Two electrons on a 3-sphere, between two solvable couplings

Two electrons on the surface of a 3-sphere in ℝ⁴ have H = −½(∇₁² + ∇₂²) + V, with V = 6/r along the chord r, for unit radius. For a radius of 6 bohr the energy is E/36 hartree. E is the lowest level of symmetry ¹Fᵉ, whose states are functions of r times (ζ₁z₂ − ζ₂z₁)(ζ₁² − ζ₂²), with ζ = x + iy.

Bounds are rounded outwards (lower ones down, upper ones up), and λ's fraction of the way between the solvable couplings is rounded down. Relative errors come from the printed numbers.

Write the state as f(r) times the free state with orbital momenta 1 and 3. On f, H = 9 + K + V, and means ⟨…⟩ have the weight r⁶(4 − r²)^(5/2) on [0, 2]. Here Krᵏ = ¼k(k + 12) rᵏ − k(k + 5) rᵏ⁻². With V = λ/r and ε = E − 9, f = Σcₖrᵏ needs k(k + 5)cₖ = λcₖ₋₁ + [¼(k − 2)(k + 10) − ε]cₖ₋₂, with c₀ = 1.

To end at degree 1 the series needs ε = 13/4, and then c₁ = (1/6)λ and c₂ = −13/56 + (1/84)λ². The largest zero of c₂, λ² = 39/2, λ ≈ 4.41588, gives the nodeless ground state f ≈ 1 + 0.7360r.

To end at degree 2 the series needs ε = 7, and then c₁ = (1/6)λ, c₂ = −1/2 + (1/84)λ² and c₃ = −(3/64)λ + (1/2016)λ³. The largest zero of c₃, λ² = 189/2, λ ≈ 9.72111, gives likewise f ≈ 1 + 1.620r + 0.6250r².

ε(λ) is concave, being a minimum of linear functions, and λ = 6 lies at least 0.29859 of the way from 4.41588 to 9.72111, so ε ≥ 13/4 + 0.29859 × 15/4 ≥ 4.369. The two exact states, used as trial states, give the tangents 13/4 + 1.58412 × 0.72112 ≤ 4.3924 and 7 − 3.72111 × 0.69411 ≤ 4.4172, whose slopes are their means of 1/r.

At λ = 6 itself, take ε = 4.07, the best from a scan, and stop at degree 2, working with exact coefficients and rounding only for display:
f ≈ 1 + r + 0.13786r²
(K + V − 4.07)f ≈ 0.007143r + 0.4039r².
Both are positive, so Barta gives ε ≥ 4.07.
With 6 and degree 1:
f ≈ 1 + r
(K + V − 6)f ≈ −2.750r.
Their signs differ everywhere, so the mean energy is lower and ε ≤ 6.

⟨Krᵏ⟩ = 0 and ⟨r⟩ = μ = (65536/15015)/π ≈ 1.389328 give ⟨r²⟩ = 2, ⟨r³⟩ = (32/15)μ and ⟨r⁴⟩ = 9/2. So Barta's unrounded f has ⟨f²⟩ ≈ 7.2328, mean 4.07 + 0.3156082 and variance 0.004278. The series ends at degree 3 with one change of sign at λ ≈ 5.202, where the second level is therefore at least 45/4, and it rises with λ, so Temple subtracts 0.004278/(45/4 − 4.3856082).

Against the estimate ε ≈ 4.38504069 from 14 powers:
method | ε | relative error
chord | ≥ 4.369 | 0.37%
series of degree 2 | ≥ 4.07 | 7.2%
Temple | ≥ 4.384984 | 0.0013%
better tangent | ≤ 4.3924 | 0.17%
series of degree 1 | ≤ 6 | 37%
mean of Barta's f | ≤ 4.38561 | 0.013%
Hence 13.384984 ≤ E ≤ 13.38561.